Extended Bose–Hubbard model on the star lattice at fixed chemical potential: moment bootstrap

Each site of the infinite star lattice (the 3.12.12 tiling, whose triangles are joined by link bonds) holds any number of bosons, n = b†b. A site has 2 triangle bonds and 1 link bond.
H = −Σ_triangle (b_i†b_j + h.c.) − 0.1 Σ_link (b_i†b_j + h.c.) + 4 Σ_triangle n_i n_j + 0.4 Σ_link n_i n_j + 8 Σ n_i(n_i − 1) − 6 Σ n_i.
Bound e, the lowest energy per site over all particle numbers.

Bounds and proved ranges are rounded outwards (lower ends down, upper ends up). Gaps come from the rounded bounds.

For a first lower bound, dropping (b_i − b_j)†(b_i − b_j) ≥ 0 and n_i n_j ≥ 0 from every bond leaves 8n(n − 1) − 8.1n on each site. For n = 0, 1, 2, … this convex function starts 0, −8.1, −0.2, 23.7, so e ≥ −8.1.

Trial states give the upper bounds −2.69852 from a mean-field product with ⟨n⟩ = 0.65 and |⟨b⟩| = 0.57; −3.42772 from a product of clusters of 3 sites.

The bootstrap works with the moments of a large periodic lattice's ground state, which stays a ground state when averaged over the space group, complex conjugation and the global phase. Let 1 be a neighbour of site 0 across a triangle bond and 2 be a neighbour across a link bond, and average over the choices. Then
e = −6⟨n⟩ + 8⟨b†²b²⟩ − 2⟨b₀†b₁⟩ − 0.1⟨b₀†b₂⟩ + 4⟨n₀n₁⟩ + 0.2⟨n₀n₂⟩.
Minimizing this under constraints that the ground state obeys gives a lower bound. For any operators O, the matrix ⟨O†O′⟩ is positive (positivity), and ⟨[H, O]⟩ = 0 (stationarity). As no O can lower the energy, the matrix G(O, O′) = ½⟨O†[H, O′] + O′†[H, O]⟩ is positive too (stability). For example,
G(b, b) = 6⟨n⟩ − 16⟨b†²b²⟩ + 2⟨b₀†b₁⟩ + 0.1⟨b₀†b₂⟩ − 8⟨n₀n₁⟩ − 0.4⟨n₀n₂⟩
G(b†, b†) = −6 + 34.4⟨n⟩ + 16⟨b†²b²⟩ − 2⟨b₀†b₁⟩ − 0.1⟨b₀†b₂⟩ + 8⟨n₀n₁⟩ + 0.4⟨n₀n₂⟩
G(n, n) = 2⟨b₀†b₁⟩ + 0.1⟨b₀†b₂⟩
G(b², b²) = −4⟨b†²b²⟩ − 32⟨b†³b³⟩ + 4⟨b₀†²b₀b₁⟩ + 0.2⟨b₀†²b₀b₂⟩ − 16⟨b₀†²b₁†b₀²b₁⟩ − 0.8⟨b₀†²b₂†b₀²b₂⟩
G(b†b², b†b²) = −10⟨b†²b²⟩ − 42⟨b†³b³⟩ − 16⟨b†⁴b⁴⟩ + 4⟨b₀†²b₀b₁⟩ + 0.2⟨b₀†²b₀b₂⟩ − 8⟨b₀†²b₁†b₀²b₁⟩ − 0.4⟨b₀†²b₂†b₀²b₂⟩ + 2⟨b₀†³b₀²b₁⟩ + 0.1⟨b₀†³b₀²b₂⟩ − 8⟨b₀†³b₁†b₀³b₁⟩ − 0.4⟨b₀†³b₂†b₀³b₂⟩
G(b†², b†²) = 8 + 241.6⟨n⟩ + 196⟨b†²b²⟩ + 32⟨b†³b³⟩ − 8⟨b₀†b₁⟩ − 0.4⟨b₀†b₂⟩ + 64⟨n₀n₁⟩ + 3.2⟨n₀n₂⟩ − 4⟨b₀†²b₀b₁⟩ − 0.2⟨b₀†²b₀b₂⟩ + 16⟨b₀†²b₁†b₀²b₁⟩ + 0.8⟨b₀†²b₂†b₀²b₂⟩
G(b, b†b²) = −10⟨b†²b²⟩ − 16⟨b†³b³⟩ + 2⟨b₀†²b₀b₁⟩ + 0.1⟨b₀†²b₀b₂⟩ − 8⟨b₀†²b₁†b₀²b₁⟩ − 0.4⟨b₀†²b₂†b₀²b₂⟩

The first rung is positivity for the operators 1, b₀², b₀³, and b, b† and n on site 0 and its 3 neighbours. Later rungs add stationarity and stability, which grow with the moments in use, and these groups of operators with their adjoints (not counting any that the first rung has):
hops (6 operators): b_i†b_j, n_j on bonds at site 0
far (36 operators): b within four steps
two-step (14 operators): b_i†b_k for two-step paths that contain site 0, other than the hops
cubics (32 operators): b_i, n_i b_i, n_i b_j, b_i†b_j² on the hops' bonds
pairs (13 operators): b_i², b_i b_j there
quartics (19 operators): b_i†²b_i², b_i†²b_i b_j, n_i n_j there
integers: ⟨O†(n₀ − m)(n₀ − m − 1)O′⟩ is positive, for m = 0…3 and O of degree 2 or less
Each dual certificate is checked in interval arithmetic. Its residual is controlled by a priori bounds ⟨b†ᵏbᵏ⟩ ≤ 1.6, 0.77, 0.18, 0.072, … for k = 1, 2, …, which follow from G(bᵏ, bᵏ) ≥ 0.

Each row keeps the earlier constraints. Where there was a choice, the first column shows the gap that each candidate would leave, and the best was taken. Gaps to −3.42772 are relative to the size of the best trial state's hopping energy, which is 0.996.
gap if added | added | moments | largest matrix | e ≥ | gap | seconds (other candidates excluded)
– | first rung | 9 | 5 | −4.14415 | 72% | 0.03
– | stationarity and stability | 24 | 5 | −4.14415 | 72% | 0.02
hops 40%, far 72%, two-step 50%, cubics 5.3%, pairs 72%, quartics 71%, integers 58% | cubics | 69 | 20 | −3.48041 | 5.3% | 0.05
hops 3.3%, far 4.6%, two-step 3.9%, pairs 2.6%, quartics 3.2%, integers 5.3% | pairs | 110 | 20 | −3.45345 | 2.6% | 0.07
hops 1.4%, far 2.2%, two-step 1.6%, quartics 1.5%, integers 2.5% | hops | 129 | 20 | −3.44204 | 1.4% | 0.09
far 1.4%, two-step 1.3%, quartics 0.67%, integers 1.4% | quartics | 409 | 30 | −3.43442 | 0.67% | 0.4
far 0.57%, two-step 0.55%, integers 0.62% | two-step | 427 | 44 | −3.43316 | 0.55% | 0.5
far 0.43%, integers 0.46% | far | 1255 | 44 | −3.43204 | 0.43% | 5
– | integers | 1259 | 44 | −3.43156 | 0.39% | 5
The last rung has 124 stationarity equations. Its gap is 7.9% without stability, 1.2% without quartics, 0.80% without hops, 0.54% without two-step, 0.51% without cubics, 0.46% without far, 0.43% without integers, 0.40% without stationarity and still 0.39% without pairs.

Some optimal moments of the first and last rungs follow. They are uncertified, and quantities at an optimum use their unrounded values. Extremizing a moment on the last rung, with the energy held below the best trial state's, proves a range for it. A dash marks a first-rung moment that isn't in e, or a range that wasn't calculated.
moment | first rung | last rung | proved range
⟨n⟩ | 0.8047 | 0.6652 | 0.6598 to 0.6692
⟨b†²b²⟩ | 0.0000 | 0.0243 | 0.0239 to 0.0251
⟨b₀†b₁⟩ | 0.8047 | 0.4968 | 0.4920 to 0.4985
⟨b₀†b₂⟩ | 0.805 | 0.048 | –
⟨n₀n₁⟩ | 0.569 | 0.319 | –
⟨b†³b³⟩ | – | 0.000005 | –
At the last optimum, G(b, b†b²)² ≤ G(b, b) G(b†b², b†b²) reads 0.0728² ≤ 1.87 × 0.104. The density is strictly between 0 and 1, which excludes a Mott insulator of integer filling. In all, −3.43156 ≤ e ≤ −3.42772. Fitted to the last rung's moments, the operator A ≈ b₀ + 1.33n₀b₀ − 0.51 Σ_triangle b_j − 0.0017 Σ_link b_j + 0.19n₀ Σ_triangle b_j − 0.017n₀ Σ_link b_j − 1.27 Σ_triangle n_j b_j + 0.053 Σ_link n_j b_j has ⟨A†A⟩ = 0.0017 before rounding, against 0.67 for its first term alone, so its square is a nearly tight constraint.

With stationarity, stability, cubics, pairs and hops added, at other chemical potentials:
coefficient of Σ n | e ≥ | trial state's e | ⟨n⟩
2 | −0.026 | −0.005 | 0.05 to 0.30
−2 | −1.329 | −1.311 | 0.331 to 0.421
−10 | −6.41 | −6.19 | 0.69 to 1.01
−14 | −10.219 | −10.198 | 0.977 to 1.013